Ground-state bootstrap of a loop of three Josephson junctions

Superconducting islands 1 and 2 and the ground, 0, are joined by the junctions 1–0 (area 2), 1–2 (area 0.5) and 2–0. A junction of the default area, 1, has capacitance C and Josephson energy 6, in units of e²/2C. A further capacitance C joins each of 1–0 and 2–0. H = 4nᵀc⁻¹n + V, where c is the capacitance matrix in units of C, nⱼ = −i ∂/∂φⱼ counts Cooper pairs, with no cut-off, and
  V = −12 cos φ₁ − 6 cos φ₂ − 3 cos(φ₁ − φ₂).
Bound the ground energy E₀ on both sides.

Bounds, including derived ones, are rounded outwards (lower ones down, upper ones up). Gaps and growth factors come from the printed numbers.

Here c = [3.5, −0.5; −0.5, 2.5], so the charging energy is (20n₁² + 8n₁n₂ + 28n₂²)/17. The ground state is invariant under (φ₁, φ₂) → (−φ₁, −φ₂). For an angle θ, write i[H, θ] = 2κm with [θ, m] = i, and V′ = i[m, V]. The stationarity of m sin tθ is the recursion 2κt⟨m cos tθ m⟩ = ⟨V′ sin tθ⟩ − ½κt³⟨cos tθ⟩. For instance, at t = 1:
  θ = φ₁: κ = 20/17, m = n₁ + 0.2n₂, V′ = 12 sin φ₁ + 1.2 sin φ₂ + 2.4 sin(φ₁ − φ₂)
    ⟨m cos θ m⟩ = 2.55 − 0.25⟨cos φ₁⟩ + 0.51⟨cos φ₂⟩ − 2.55⟨cos 2φ₁⟩ − 0.255⟨cos(φ₁ + φ₂)⟩ + 0.255⟨cos(φ₁ − φ₂)⟩ − 0.51⟨cos(2φ₁ − φ₂)⟩
  θ = φ₁ − φ₂: κ = 40/17, m = 0.4n₁ − 0.6n₂, V′ = 4.8 sin φ₁ − 3.6 sin φ₂ + 3 sin(φ₁ − φ₂)
    ⟨m cos θ m⟩ = (255 + 306⟨cos φ₁⟩ + 408⟨cos φ₂⟩ − 200⟨cos(φ₁ − φ₂)⟩ − 408⟨cos(2φ₁ − φ₂)⟩ − 306⟨cos(φ₁ − 2φ₂)⟩ − 255⟨cos(2φ₁ − 2φ₂)⟩)/800
  θ = φ₂: κ = 28/17, m = (n₁ + 7n₂)/7, V′ = (12 sin φ₁ + 42 sin φ₂ − 18 sin(φ₁ − φ₂))/7
    ⟨m cos θ m⟩ = (357 + 153⟨cos φ₁⟩ − 98⟨cos φ₂⟩ − 102⟨cos(φ₁ + φ₂)⟩ + 102⟨cos(φ₁ − φ₂)⟩ − 357⟨cos 2φ₂⟩ − 153⟨cos(φ₁ − 2φ₂)⟩)/392

For a real periodic F, H is the local energy ε = (H exp F)/exp F plus a positive form in the operators ∂ⱼ − ∂ⱼF. Take
  F = 2 cos φ₁ + 1.1 cos φ₂ + 0.4 cos(φ₁ − φ₂)
  ∂₁F = −2 sin φ₁ − 0.4 sin(φ₁ − φ₂)
  ∂₂F = −1.1 sin φ₂ + 0.4 sin(φ₁ − φ₂)
  ε = (−3007 − 8728 cos φ₁ − 4200 cos φ₂ + 2000 cos 2φ₁ + 440 cos(φ₁ + φ₂) − 2190 cos(φ₁ − φ₂) + 847 cos 2φ₂ + 640 cos(2φ₁ − φ₂) + 528 cos(φ₁ − 2φ₂) + 160 cos(2φ₁ − 2φ₂))/850
A sum of squares proves ε ≥ −16.01, so E₀ ≥ −16.01. With more harmonics,
  F = 2.64 cos φ₁ + 1.47 cos φ₂ − 0.14 cos 2φ₁ + 0.44 cos(φ₁ − φ₂) − 0.08 cos 2φ₂ − 0.02 cos(2φ₁ − φ₂)
  ε = (−524907 − 757232 cos φ₁ − 365208 cos φ₂ + 295420 cos 2φ₁ + 95920 cos(φ₁ + φ₂) − 235112 cos(φ₁ − φ₂) + 106463 cos 2φ₂ − 73920 cos 3φ₁ − 8552 cos(2φ₁ + φ₂) + 91960 cos(2φ₁ − φ₂) − 8448 cos(φ₁ + 2φ₂) + 86064 cos(φ₁ − 2φ₂) − 32928 cos 3φ₂ + 3920 cos 4φ₁ − 19360 cos(3φ₁ − φ₂) + 896 cos(2φ₁ + 2φ₂) + 15524 cos(2φ₁ − 2φ₂) − 8448 cos(φ₁ − 3φ₂) + 1792 cos 4φ₂ + 1008 cos(4φ₁ − φ₂) − 2464 cos(3φ₁ − 2φ₂) + 320 cos(2φ₁ − 3φ₂) + 92 cos(4φ₁ − 2φ₂))/85000
Now ε ≥ −15.82, so E₀ ≥ −15.82.

At level L, an operator O combines products of up to L of V's exponentials, and of up to L − 1 with one nⱼ. Every state has ⟨O†O⟩ ≥ 0, and the ground state is stationary and has ⟨O†[H, O]⟩ ≥ 0 too. The least and greatest ⟨H⟩ that they allow bound E₀, by exactly checked semidefinite duals. The gap is from the lower bound to the best trial energy, relative to the zero-point energy, E₀ − min V ≈ 5.35.

L | operators | lower, from ⟨O†O⟩ alone | lower | upper | gap | seconds
1 | 9 | −15.98 | −15.94 | none | 0.055 | 0.07
2 | 33 | −15.657 | −15.6475 | −14.97 | 4.5×10⁻⁴ | 0.3
3 | 75 | −15.6464 | −15.645168 | −15.628 | 1.4×10⁻⁵ | 4

Trial states give E₀ ≤ −15.53 (a product state) and E₀ ≤ −15.645092 (all |nⱼ| ≤ 15). With constraints left out at level 2:

restriction | lower | distance from the best trial energy grows by
no exponential multiplies an nⱼ | −15.690 | ×19
only multiples of one term's angle | −15.6477 | ×1.1
⟨O†[H, O]⟩ ≥ 0 only at level 1, stationarity kept | −15.656 | ×4.5
no product of two exponentials | −15.662 | ×7.0
no new operator uses φ₁ − φ₂ | −15.6479 | ×1.2

The constraints bound other means too. The last two columns are uncertified.

mean of | certified at level 2, with ⟨H⟩ ≤ the trial energy | an optimum of ⟨O†O⟩ ≥ 0 at level 1 | product state
cos φ₁ | [0.89664, 0.89694] | 0.90 | 0.90
cos(φ₁ − φ₂) | [0.79891, 0.79982] | 0.80 | 0.76
cos φ₂ | [0.84206, 0.84300] | 0.84 | 0.85
n₁² | [1.1971, 1.1991] | 1.08 | 1.18
n₁n₂ | [−0.1968, −0.1953] | −0.16 | 0 within 10⁻⁴
n₂² | [0.7583, 0.7631] | 0.65 | 0.75

O = −0.5 sin φ₁ − sin φ₂ + 0.2 sin(φ₁ − φ₂) has zero mean, ⟨O[H, O]⟩ ≤ 1.988 and ⟨O²⟩ ≥ 0.399, so E₁ − E₀ ≤ 4.983 (diagonalization gives 4.768). With a flux phase of π/2 on junction 1–2 instead, level 2 and a trial state put E₀ in [−14.0164, −14.0141], higher by at least 1.62. With a flux phase of π on junction 1–2 instead, level 2 and a trial state put E₀ in [−11.2607, −11.2568], higher by at least 4.38. The harmonic approximation min V + ½Σω, with min V ≈ −21 and ω ≈ 5.20, 5.92, gives −15.44, which is provably too high.